Temple's bound by hand for the lowest Pᵉ level of charges −3, −1, +9 with masses 3, 2, 12

Particles 1, 2 and 3 have charges −3, −1, +9 and masses 3, 2, 12, and move in continuous space. With ħ = 1,
H = p₁²/6 + p₂²/4 + p₃²/24 − 27/r₁ − 9/r₂ + 3/r₁₂,
where r₁ and r₂ are measured from particle 3 and p₃ = −p₁ − p₂.
The Pᵉ sector has L = 1 and even parity. It has no s orbitals, so its continuum starts at E∞ = −218.7, the 2p energy of the pair (1, 3), whose reduced mass is 2.4. Enclose its lowest level E₁ with a single exponential, relative to the binding energy B = E∞ − E₁.

Bounds are rounded outwards (lower ones down, upper ones up). Gaps and the final percentages come from the printed numbers.

Removing the recoil. Particle 3's kinetic energy and a share of particle 1's attraction form a hydrogenic problem, with no s wave in this sector, so p₃²/24 − 5.4/r₁ ≥ −12 × 5.4²/8. That leaves an atom with a fixed centre:
H ≥ H′ = p₁²/6 + p₂²/4 − 21.6/r₁ − 9/r₂ + 3/r₁₂ − 43.74

The next level. Removing the positive term 3/r₁₂ lowers the first levels to −238.95 (2p2p), −227.7 (2p3p), −223.7625 (2p4p) and −221.94 (2p5p). On 2p2p, 2p3p and 2p4p, r₁₂ has the matrix D ≈ [0.29009, −0.095414, −0.039515; −0.095414, 0.70000, −0.20731; −0.039515, −0.20731, 1.2809], and by Cauchy–Schwarz 1/r₁₂ is at least the operator that is D⁻¹ on them and 0 elsewhere (Bazley's projection). Adding 3D⁻¹ to their energies gives [−227.9738, 1.6768, 0.6100; 1.6768, −222.9424, 0.8217; 0.6100, 0.8217, −221.2686], with eigenvalues −228.498, −222.972 and −220.714. 2p5p and the higher states stay put, so, rounding down, E₂ ≥ −222.98. With no level in between, (H − E₁)(H + 222.98) ≥ 0, which is Temple's E₁ ≥ ⟨H⟩ − σ²/(−222.98 − ⟨H⟩) for a state with ⟨H⟩ < −222.98 and variance σ².

An uncorrelated function. Take φ = A exp(−32.4r₁ − 3r₂), with wⱼ = xⱼ + iyⱼ, A = w₁z₂ − z₁w₂ and θᵢ the angle at particle i:
Hφ/φ = −221.325 − 5.5/r₂ + 3/r₁₂ − 8.1 cos θ₃.
Here ⟨1/r₂⟩ = 1.5, ⟨1/r₁₂⟩ ≈ 1.4876 and ⟨cos θ₃⟩ = 0, so ⟨H⟩ ≈ −221.3250 − 8.2500 + 4.4628 = −225.1122, which rounds up to −225.112. Also ⟨1/r₁₂²⟩ ≈ 2.9303, ⟨1/r₂²⟩ = 3, ⟨1/(r₂r₁₂)⟩ ≈ 2.9403, ⟨cos² θ₃⟩ = 0.2 and ⟨cos θ₃/r₁₂⟩ ≈ 0.043755. The covariances of 1/r₂, 1/r₁₂ and cos θ₃ are
[0.7500, 0.7089, 0; 0.7089, 0.7173, 0.04376; 0, 0.04376, 0.2000].
Weighted by the coefficients in Hφ/φ, the diagonal gives 22.69 + 6.46 + 13.12 and the cross terms −25.52, so σ² ≈ 16.75. Subtracting 16.75/2.132 gives −232.97 ≤ E₁ ≤ −225.112.

A correlated function. Take φ = A exp(−32.4r₁ − 3r₂ − 0.6r₁₂):
Hφ/φ = −221.475 − 5.5/r₂ + 4/r₁₂ − 6.48 cos θ₁ − 0.9 cos θ₂ − 8.1 cos θ₃.
Here ⟨1/r₂⟩ ≈ 1.7965, ⟨1/r₁₂⟩ ≈ 1.7825, ⟨cos θ₁⟩ ≈ 0.091510, ⟨cos θ₂⟩ ≈ 0.98831 and ⟨cos θ₃⟩ ≈ 0.018302, so ⟨H⟩ ≈ −221.4750 − 9.8808 + 7.1300 − 0.5930 − 0.8895 − 0.1482 = −225.8565, which rounds up to −225.85. The covariances of 1/r₂, 1/r₁₂, cos θ₁, cos θ₂ and cos θ₃ are
[1.069, 1.000, 0.06174, −0.01717, −3.180e-4; 1.000, 1.026, −0.001538, −0.01661, 0.06174; 0.06174, −0.001538, 0.1990, −0.001025, −0.1956; −0.01717, −0.01661, −0.001025, 7.287e-4, −0.001060; −3.180e-4, 0.06174, −0.1956, −0.001060, 0.2002].
Weighted by the coefficients in Hφ/φ, the diagonal gives 32.337 + 16.416 + 8.356 + 0.0006 + 13.135 and the cross terms −64.160, so σ² ≈ 6.08. Subtracting 6.08/2.87 gives −227.97 ≤ E₁ ≤ −225.85.

For scale, a separate calculation with 111 Hylleraas terms gives −226.773872 ≤ E₁ ≤ −226.773817, whose upper end gives B ≈ 8.07. These are several choices of exp(−αr₁ − βr₂ + γr₁₂), some tuned on a coarse grid:
choice | α, β, γ | E₁ ≤ | σ² | E₁ ≥ | gap/B
hydrogenic | 32.4, 54/7, 0 | −225.033 | 93.1 | −270.4 | 5.6
tuned for ⟨H⟩ at γ = 0 | 32.4, 5.5, 0 | −226.59 | 35.5 | −236.43 | 1.2
tuned for Temple at γ = 0 | 32.4, 3, 0 | −225.112 | 16.75 | −232.97 | 0.97
tuned for ⟨H⟩ | 32.4, 4.5, −0.9 | −226.74 | 5.98 | −228.34 | 0.20
tuned for Temple | 32.4, 3, −0.6 | −225.85 | 6.08 | −227.97 | 0.26
exact cusps | 32.4, 54/7, 1.8 | −225.058 | 307 | −373 | 18

One more term, ψ = (1 + t f) A exp(−32.4r₁ − 3r₂ − 0.6r₁₂), with t chosen for the lower bound:
f | t | E₁ ≤ | σ² | E₁ ≥ | gap/B
r₁r₂ cos θ₃ | 0.077 | −225.85 | 5.95 | −227.93 | 0.26
r₂² | 0.23 | −225.54 | 6.03 | −227.90 | 0.29
The table leaves out f = r₁₂, r₁₂², (r₁ − r₂)², r₁r₂, r₁, r₂ and (r₁₂ − r₂), each of which removes under 3% of the lower bound's error. For f = r₂², in Lehmann's form, E₁ ≥ −222.98 + ‖(H + 222.98)ψ‖²/⟨ψ|H + 222.98|ψ⟩ ≈ −222.98 − (14.35 + 7.881t + 4.109t²)/(2.877 + 1.976t + 0.03300t²), which at t = 0.23 is at least −227.90.

Measured from −226.773817, that function's upper bound is 15% of B higher and its lower bound 14% lower, against 150% without repulsion. Bazley's small matrix itself gives E₁ ≥ −228.50, which is 21% lower.